Branching on symmetry in a 2-RDM bound: 8 electrons in 7 orbitals of thioketene with its C1–C2–S angle at 180°

Thioketene (C₂H₂S, SMILES C=C=S, with its heavy atoms numbered from the left), with its C1–C2–S angle set to 180°. It lies in the xy plane. Bond lengths in Å: C1–C2 1.29; C2–S 1.56. We keep 8 electrons in 7 localized RHF/6-31G orbitals, and freeze the other 22. Filled in the mean field: 1 = σ(C2–S), 2 = πz(C1–C2), 3 = π(C2–S), 4 = pz(S). Empty: 5 = π*(C2–S), 6 = πz*(C1–C2), 7 = σ*(C2–S).

H = Σ h_pq E_pq + ½ Σ (pq|rs)(E_pq E_rs − δ_qr E_ps), where E_pq = a_p†a_q + b_p†b_q, and a and b annihilate up and down electrons. Our bounds are for this finite model, defined by these rounded integrals, with h_pq = h_qp, (pq|rs) = (qp|rs) = (rs|pq) and all others zero. Repulsion integrals under 6 were replaced by their mean field. All energies are in millihartree.
h11 = −3996, h22 = −2660, h33 = −2977, h44 = −2815, h55 = −2848, h66 = −2478, h77 = −2771, h17 = −155, h24 = −236, h26 = 476, h35 = −160, h46 = 1
(11|11) = 688, (11|22) = 369, (11|33) = 446, (11|44) = 406, (11|55) = 481, (11|66) = 413, (11|77) = 572, (22|22) = 467, (22|33) = 282, (22|44) = 241, (22|55) = 377, (22|66) = 458, (22|77) = 326, (33|33) = 409, (33|44) = 372, (33|55) = 396, (33|66) = 310, (33|77) = 422, (44|44) = 442, (44|55) = 331, (44|66) = 277, (44|77) = 407, (55|55) = 482, (55|66) = 403, (55|77) = 445, (66|66) = 475, (66|77) = 372, (77|77) = 534
(12|12) = 21, (13|13) = 49, (14|14) = 32, (15|15) = 32, (16|16) = 29, (17|17) = 124, (24|24) = 13, (25|25) = 11, (26|26) = 133, (27|27) = 11, (34|34) = 18, (35|35) = 111, (36|36) = 6, (37|37) = 24, (45|45) = 9, (46|46) = 41, (47|47) = 24, (56|56) = 15, (57|57) = 34, (67|67) = 23
(11|17) = 75, (11|24) = 49, (11|26) = −128, (11|35) = 57, (11|46) = −11, (22|17) = 83, (22|35) = 94, (22|46) = −68, (33|24) = 24, (33|26) = −69, (33|35) = −16, (33|46) = 22, (44|17) = −49, (44|24) = 19, (44|26) = −52, (44|35) = −55, (44|46) = 58, (55|17) = 77, (55|24) = 28, (55|26) = −90, (55|35) = 77, (55|46) = −19, (66|17) = 88, (66|24) = 8, (66|26) = −19, (66|35) = 88, (66|46) = −59, (77|17) = 38, (77|24) = 37, (77|26) = −108, (77|35) = 18, (77|46) = 13
(12|14) = 18, (12|16) = −23, (12|27) = 14, (12|67) = −20, (13|15) = 22, (13|37) = −7, (13|57) = 36, (14|16) = −15, (14|27) = 8, (14|47) = −19, (14|67) = −19, (15|37) = 19, (15|57) = 23, (16|27) = −17, (16|67) = 23, (17|24) = 12, (17|26) = −43, (17|35) = 89, (17|46) = −46, (23|25) = 7, (23|56) = −7, (24|26) = −39, (24|35) = 9, (25|36) = −6, (25|56) = −10, (26|35) = −27, (26|46) = −8, (27|67) = −15, (34|45) = −10, (34|56) = −8, (35|46) = −50, (36|56) = 6

We want a narrow window on the energy E of the lowest singlet. Does symmetry help more than further positivity conditions? The variational 2-RDM (two-electron reduced density matrix) lower bound, or bootstrap, is a semidefinite program. Its unknowns are the one- and two-body moments (expectation values), and it minimizes ⟨H⟩ under conditions that the true state meets. The moments that it finds, the minimizer, need not be those of any state. They can be taken real, and averaged over spin rotations and the changes of orbitals' signs that leave H unchanged. We start with the sum rules ⟨N⟩ = 8, ⟨E_pq N⟩ = 8⟨E_pq⟩ and ⟨S²⟩ = 0, and with ⟨O†O⟩ ≥ 0 for every O that removes two electrons (the P condition), adds two (Q) or moves one (G). Our plan from the start is to branch on a symmetry. In the first step we compare that with some cheap conditions, and then we set a target for the gap. At each later step we try further conditions, going on to larger ones, up to a limit, if none gains much. We shortlist them by their results, and from that list keep the cheapest that meets the target, or else the cheapest that gains at least two thirds as much as the best.

For orbital 1, say, α1 = a1†a1, β1 = b1†b1, α1′ = 1 − α1, n1 = E11, m1 = 2 − n1, S1 is its spin, and z1, s1 and d1 project on zero, single and double occupation. A configuration lists the number of electrons in each orbital. The upper bound comes from a trial state, here the lowest singlet eigenvector, at −14774.151. Its main configurations, with their weights rounded down, are 2222000 91.7%, 2022020 2.9%, 2202200 1.7%, 1212101 0.76%, 2211110 0.74%, 2212100 0.44%. Numbers are computed in floating point unless they are called proved. Proved bounds are rounded outwards. Unproved energies and gains can be off by 1 in their last digit, as we round them so that they add up. Working uses the printed numbers, an expectation value given without working uses the unrounded moments, and a 0 may be a small number rounded.

Step 1. P, Q and G give −14780.726, which leaves a gap of 6.575. We show a few of the moments, rounded, in units of 10⁻⁴. We mostly pick ones that differ a lot from the trial state's, or that a test below depends on.
moment | meaning | trial state | minimizer
n5 | electrons in π*(C2–S) | 619 | 813
m2n5 | holes in πz(C1–C2) times electrons in π*(C2–S) | 65 | 485
m2n6 | holes in πz(C1–C2) times electrons in πz*(C1–C2) | 1317 | 1430
m4n6 | holes in pz(S) times electrons in πz*(C1–C2) | 225 | 400
n5n6 | electrons in π*(C2–S) times electrons in πz*(C1–C2) | 154 | 475
E71² | a pair from σ(C2–S) to σ*(C2–S) | −1042 | −1234
E53E64 | electrons from π(C2–S) to π*(C2–S) and from pz(S) to πz*(C1–C2) | 1665 | 1973
Against the trial state, the minimizer changes the terms of H that move no electrons by +8.92. Among the others, it saves most on moving two electrons from π(C2–S) and pz(S) to π*(C2–S) and πz*(C1–C2) (−3.08), then a pair from σ(C2–S) to σ*(C2–S) (−2.38), then two electrons from σ(C2–S) and πz(C1–C2) to πz*(C1–C2) and σ*(C2–S) (−1.73).
With K = n5 + n6 + n7 electrons excited, ⟨K(K − 1)⟩/⟨K⟩ would be 1 for double excitations alone. It is 1.07 in the trial state and 1.60 in the minimizer, whose excitations come in larger bunches.

To find the numbered tests, we scan thousands of simple inequalities at the minimizer, and pick a few that it breaks, favouring short ones with a large estimated gain. For contrast, we sometimes add one that it meets.

(1) An odd number of electrons in πz(C1–C2), pz(S) and πz*(C1–C2) leaves a net spin. With Y = m2 + m4 − n6 − 1 and T = S2 + S4 + S6, Y + 2Tz is odd, so its square is at least 1, and averaging over rotations gives 3Y² + 4T² ≥ 3.
⟨Y²⟩ = ⟨1 − m2 − m4 + 3 n6 + 2 z2 + 2 z4 + 2 d6 + 2 m2m4 − 2 m2n6 − 2 m4n6⟩ = 10000 − 734 − 246 + 3(817) + 2(348) + 2(40) + 2(376) + 2(223) − 2(1430) − 2(400) = 9785
⟨T²⟩ = ⟨¾ s2 + ¾ s4 + ¾ s6 + 2 S2·S4 + 2 S2·S6 + 2 S4·S6⟩ = ¾(38) + ¾(166) + ¾(66) + 2(−21) + 2(0) + 2(−68) = 24.5
⟨3Y² + 4T² − 3⟩ = 3(9785) + 4(24.5) − 30000 = −547, which is impossible. The trial state gives 199.

Erdahl's T1 condition is ⟨O†O + OO†⟩ ≥ 0 for any sum O of products of three annihilators. The three-body terms cancel. T2 is like T1, but for products of a creator followed by two annihilators. Braces limit O to some orbitals. Three sets in braces give the orbitals for each of O's three factors. Doublet or quartet limits O to that spin. We can ask that a few orbitals have a positive reduced density matrix, with only the electron numbers and spins that the other orbitals can complete. Its higher moments are new unknowns, shared with any other condition on those orbitals.
A condition's cost is its number of Lagrange multipliers: one for an equation or inequality, and r(r + 1)/2 for each spin block with r rows, which makes 3724 for P, Q and G. Its least eigenvalue is that of its matrix at the current minimizer, in the moments' units, with a row for each distinct product of operators. Its gain is the rise in the bound when we add it and solve again. A density matrix has a row for each allowed state. Higher moments are chosen to make the least eigenvalue as large as possible, even where kept conditions share them.
To search for good orbitals for a type of condition, we estimate the gains of many choices, solve with up to three of the most promising, and list the best. Other candidates may just take the orbitals of a numbered test. In all we solve with 14 conditions, and list 6.
condition | cost | least eigenvalue | gain
(1) for every choice of orbitals | 35 | – | 0.408
density matrix of {2,4,6} | 105 | −5.5 | 0.792
doublet T2 on {3,5}†{2,4,6}{2,4,6} | 171 | −60 | 0.879
T1 on {2,3,4}{2,5,6}{3,4,5,6} | 721 | −78 | 1.712
T2 on {2,4,6}†{3,5}{2,4,6} | 837 | −89 | 1.206
T1 on {2,3,4,5,6} | 875 | −79 | 1.769

Now consider symmetry. Every term of H changes the number of electrons in {3,5}, {1,7} or {2,4,6} by an even amount, so an eigenstate can be taken to have a definite parity there, which is that of the number of singly occupied orbitals.
{3,5} is even in the trial state, which requires s3 − s5 = 0. The minimizer has ⟨s3 − s5⟩ = 242 − 266 = −24, which shows that it mixes in the other parity.
{1,7} is even in the trial state, which requires s1 − s7 = 0. The minimizer has ⟨s1 − s7⟩ = 104 − 116 = −12, which shows that it mixes in the other parity.
{2,4,6} is even in the trial state, which requires four inequalities. The minimizer does worst on s2 − s4 + s6 ≥ 0, with ⟨s2 − s4 + s6⟩ = 38 − 166 + 66 = −62, which shows that it mixes in the other parity.

We can add the density matrix of such a set with both parities, or branch: solve once with only its even states and once with only its odd ones, and take the lower of the two bounds.
orbitals | both parities | even | odd | gain
{3,5} | −14780.726 | −14780.659 | −14622.574 | 0.067
{1,7} | −14780.726 | −14780.694 | −14305.831 | 0.032
{2,4,6} | −14779.934 | −14779.792 | −14621.424 | 0.934
As planned, we branch. Going by the table, we pick {2,4,6}, which gains less than the best of the conditions above, even though we put a low cap on their cost. The density matrix with both parities already gives 0.792 of that gain. Adding all of T1 instead would gain 3.935 at a cost of 6958. The odd branch is already above the trial state, so only the even one needs more work, and its gap is 5.641. We set a target of 0.5. From now on, a density matrix keeps only the states that can occur in that branch.

Step 2.
moment | meaning | trial state | minimizer
m1m2 | holes in σ(C2–S) times holes in πz(C1–C2) | 30 | 121
m2n5 | holes in πz(C1–C2) times electrons in π*(C2–S) | 65 | 317
n5n7 | electrons in π*(C2–S) times electrons in σ*(C2–S) | 96 | 233
S3·S7 | spin correlation of π(C2–S) and σ*(C2–S) | 19 | 41
E51E73 | electrons from σ(C2–S) to π*(C2–S) and from π(C2–S) to σ*(C2–S) | 157 | −12
⟨K(K − 1)⟩/⟨K⟩ is 1.45, against 1.07 in the trial state.

(2) The spin of π(C2–S) can couple to σ*(C2–S) only while that holds one electron, and S3·S7 is −¾ in a singlet and ¼ in a triplet. So S3·S7 ≤ ¼ s7.
⟨¼ s7 − S3·S7⟩ = ¼(120) − 41 = −11, which is impossible. The trial state gives 11.5.

(3) This tests the amplitude for moving two electrons from π(C2–S) and pz(S) to π*(C2–S) and πz*(C1–C2) with the T1 operators u = a2b5a6, v = a3a6b6 and w = a2b3a4, writing (u,v) for ⟨u†v + vu†⟩.
(u,u) = ⟨α2β5α6 + α2′β5′α6′⟩ = ⟨½ m2 − ¼ m2n5 − ¼ m2n6 + ¼ n5n6 − ⅓ S2·S5 + ⅓ S2·S6 − ⅓ S5·S6⟩ = ½(719) − ¼(317) − ¼(1404) + ¼(303) − ⅓(21) + ⅓(−5) − ⅓(11) ≈ −7.3, which is already impossible
(v,v) = ⟨α3α6β6 + α3′α6′β6′⟩ = ⟨½ m3 + d6 − ½ m3n6⟩ = ½(686) + 374 − ½(226) = 604
(w,w) = ⟨α2β3α4 + α2′β3′α4′⟩ = ⟨1 − ½ m2 − ½ m3 − ½ m4 + ¼ m2m3 + ¼ m2m4 + ¼ m3m4 − ⅓ S2·S3 + ⅓ S2·S4 − ⅓ S3·S4⟩ = 10000 − ½(719) − ½(686) − ½(214) + ¼(175) + ¼(90) + ¼(121) − ⅓(−36) + ⅓(−24) − ⅓(8) ≈ 9288
(u,v) = ⟨−a3†b6†b5a2⟩ = ⟨−⅓ E32E65 − ⅙ E62E35⟩ = −⅓(360) − ⅙(−114) = −101
(u,w) = ⟨a6†b5†b3a4⟩ = ⟨⅓ E53E64 + ⅙ E63E54⟩ = ⅓(1882) + ⅙(−1171) ≈ 432
(v,w) = 0
For O = 20u + 3v − w, (O,O) = 400(−7.3) + 9(604) + 9288 + 120(−101) − 40(432) − 6(0) = −17596, which is impossible. The trial state gives 3945. Mixing in 17596/21541 ≈ 82% of the trial state would repair it, so alone it can close at most that much of the gap.

(4) An odd number of electrons in σ(C2–S), πz(C1–C2) and σ*(C2–S) leaves a net spin. With Y = m1 − m2 − n7 + 1 and T = S1 − S2 + S7, Y + 2Tz is odd, so 3Y² + 4T² ≥ 3.
⟨Y²⟩ = ⟨1 + 3 m1 − m2 − n7 + 2 z1 + 2 z2 + 2 d7 − 2 m1m2 − 2 m1n7 + 2 m2n7⟩ = 10000 + 3(215) − 719 − 231 + 2(57) + 2(333) + 2(55) − 2(121) − 2(311) + 2(49) = 9819
⟨T²⟩ = ⟨¾ s1 + ¾ s2 + ¾ s7 − 2 S1·S2 + 2 S1·S7 − 2 S2·S7⟩ = ¾(101) + ¾(53) + ¾(120) − 2(−2) + 2(−68) − 2(7) = 59.5
⟨3Y² + 4T² − 3⟩ = 3(9819) + 4(59.5) − 30000 = −305, which is impossible. The trial state gives 356.

We solve with 18 conditions, and list 10.
condition | cost | least eigenvalue | gain
(3) alone | 1 | – | 0.190
density matrix of {3,7} | 15 | −5.2 | 0.020
(2) for every choice of orbitals | 42 | – | 0.025
density matrix of {1,2,7} | 105 | −2.1 | 0.345
T1 on {3,5}{2,4,6}{2,4,6} | 192 | −68 | 0.665
T1 on {2,3}{4,6}{3,5,6} | 246 | −63 | 0.531
doublet T2 on {1,2,4,6}†{1,7}{1,2,7} | 528 | −48 | 0.758
doublet T1 on {2,3,6}{2,4,5}{3,4,5,6} | 666 | −66 | 0.759
T2 on {1,2,7}†{4,6}{1,2,4} | 681 | −26 | 0.838
T1 on {2,3,4,5,6} | 875 | −71 | 1.009
We keep doublet T2 on {1,2,4,6}†{1,7}{1,2,7}, and the gap falls to 4.883.

Step 3.
moment | meaning | trial state | minimizer
z2 | πz(C1–C2) empty | 306 | 324
m2m3 | holes in πz(C1–C2) times holes in π(C2–S) | 60 | 224
m2n5 | holes in πz(C1–C2) times electrons in π*(C2–S) | 65 | 277
S2·S5 | spin correlation of πz(C1–C2) and π*(C2–S) | 1 | 32
E63E54 | electrons from π(C2–S) to πz*(C1–C2) and from pz(S) to π*(C2–S) | −858 | −1227
⟨K(K − 1)⟩/⟨K⟩ is 1.47, against 1.07 in the trial state.

(5) X = m1 + m4 − n7, or 4 less the electrons in σ(C2–S), pz(S) and σ*(C2–S), takes integer values, so X² ≥ X.
⟨X⟩ = ⟨m1 + m4 − n7⟩ = 210 + 218 − 237 = 191
⟨X²⟩ = ⟨m1 + m4 + n7 + 2 z1 + 2 z4 + 2 d7 + 2 m1m4 − 2 m1n7 − 2 m4n7⟩ = 210 + 218 + 237 + 2(47) + 2(35) + 2(56) + 2(71) − 2(295) − 2(135) = 223
⟨½X(X − 1)⟩ = ½(223) − ½(191) = 16, so it holds. The trial state gives 29.

T2′ extends T2 by letting each of its two squares add its own single annihilators, on any of the same orbitals, to O.
(6) This tests the amplitude for moving two electrons from πz(C1–C2) and π*(C2–S) to π(C2–S) and πz*(C1–C2) with the T2′ operators u = a2E25, v = m2a5, w = E56a2 and x = E26a3.
(u,u) = ⟨m2 − z2 − 2 S2·S5⟩ = 316
(v,v) = ⟨m2 + 2 z2⟩ = 1352
(w,w) = ⟨n6 + ½ m2n5 − ½ m2n6 − ½ n5n6 − 2 S5·S6⟩ = 149
(x,x) = ⟨m3 − ½ m2m3 + ½ m2n6 − ½ m3n6 − 2 S2·S6⟩ = 1141
(u,v) = ⟨½ m2 + z2⟩ = 676
(u,w) = ⟨E52E56⟩ = 73
(u,x) = ⟨½ E32E65⟩ = 177
(v,w) = ⟨½ E52E56⟩ = 36
(v,x) = ⟨−½ E62E35⟩ = 63
(w,x) = ⟨−½ E32E52⟩ = −10
For O = 8u − 4v − 2w − x, (O,O) = 64(316) + 16(1352) + 4(149) + 1141 − 64(676) − 32(73) − 16(177) + 16(36) + 8(63) + 4(−10) = −3799, which is impossible. The trial state gives 3256. So alone it can close at most 3799/7055 ≈ 54% of the gap.

We solve with 32 conditions, and list 12. From a long list like this one we also drop some at random, but never the best of all.
condition | cost | least eigenvalue | gain
(6) alone | 1 | – | 0.075
doublet T1 on {2,6}{3,5}{2,4,6} | 136 | −78 | 0.528
T1 on {2,3,5,6} | 220 | −64 | 0.408
T1 on {2,3,5}{2,3,6}{4,5,6} | 583 | −80 | 0.646
T2′ on {3,5,7} | 606 | −25 | 0.099
T2 on {2,3,5}†{5,6}{2,3,5} | 681 | −57 | 0.264
T1 on {2,3,4,5,6} | 875 | −80 | 0.818
quartet T2 on {2,3,4,5,6} | 1275 | −51 | 0.898
T1 on {1,2,3,4,5,6} | 2695 | −80 | 1.007
T2′ on {1,3,5,7} | 2928 | −41 | 0.478
quartet T2 on {1,2,3,4,5,6,7}†{2,4,5,6,7}{3,4,5,6,7} | 5565 | −55 | 1.309
doublet T1 | 6328 | −80 | 2.452
We keep doublet T1, and the gap falls to 2.431.

Step 4.
moment | meaning | trial state | minimizer
m4 | holes in pz(S) | 172 | 205
n5 | electrons in π*(C2–S) | 619 | 671
n6n7 | electrons in πz*(C1–C2) times electrons in σ*(C2–S) | 56 | 100
E53E64 | electrons from π(C2–S) to π*(C2–S) and from pz(S) to πz*(C1–C2) | 1665 | 1777
E71E53 | electrons from σ(C2–S) to σ*(C2–S) and from π(C2–S) to π*(C2–S) | −1610 | −1682
Against the trial state, the minimizer changes the terms of H that move no electrons by +4.47. Among the others, it saves most on moving two electrons from σ(C2–S) and π(C2–S) to π*(C2–S) and σ*(C2–S) (−1.45), then two electrons from π(C2–S) and pz(S) to π*(C2–S) and πz*(C1–C2) (−1.12), then two electrons from σ(C2–S) and πz(C1–C2) to πz*(C1–C2) and σ*(C2–S) (−1.01).

We solve with 10 conditions, and list 7.
condition | cost | least eigenvalue | gain
density matrix of {1,3,5,7} | 462 | −0.49 | 0.253
T2 on {2,4,6}†{1,7}{2,4,6} | 837 | −3.7 | 0.040
density matrices of {1,2,6,7} and {1,3,5,7} | 1323 | −0.49 | 0.385
T1 on {1,2,4,6,7}{1,2,4,6,7}{2,3,4,5,6,7} | 4560 | −3.0 | 0.034
quartet T2 on {1,2,3,4,5,6,7}†{2,4,5,6,7}{3,4,5,6,7} | 5565 | −6.0 | 0.148
all of T1 | 6958 | −3.0 | 0.034
quartet T2 | 10878 | −7.3 | 0.418
The last addition has cut the gain of quartet T2 on {1,2,3,4,5,6,7}†{2,4,5,6,7}{3,4,5,6,7} from 1.309 to 0.148. We keep the density matrices of {1,2,6,7} and {1,3,5,7}, and the gap falls to 2.046.

In one more step we solve with 3 conditions, but the one that we would keep narrows the gap by under 1%. We stop without it.

The bound falls short of the target. Without branching, the same additions and the density matrix of {2,4,6} with both parities would leave 2.128. For comparison, the even branch would leave 2.406 with all of T1 at a cost of 6958, or 0.244 with all of T2′ at a cost of 74781.

For the conditions that we kept, the Lagrange multipliers write H as a constant plus terms with nonnegative expectation values (a sum-of-squares certificate, too long to print). Rounding them and the trial state, checking in exact arithmetic and rounding the result outwards proves that the odd branch is at least −14621.424, and that −14776.197 ≤ E ≤ −14774.150.
Evaluating the certificate in the trial state shows where the remaining gap is, rounded so as to add up: 0.030 in P, 0.148 in Q, 0.893 in G, 0.042 in the density matrix of {2,4,6}, 0.616 in doublet T1 and 0.317 in the density matrices of {1,2,6,7} and {1,3,5,7}. The other condition has under 0.001.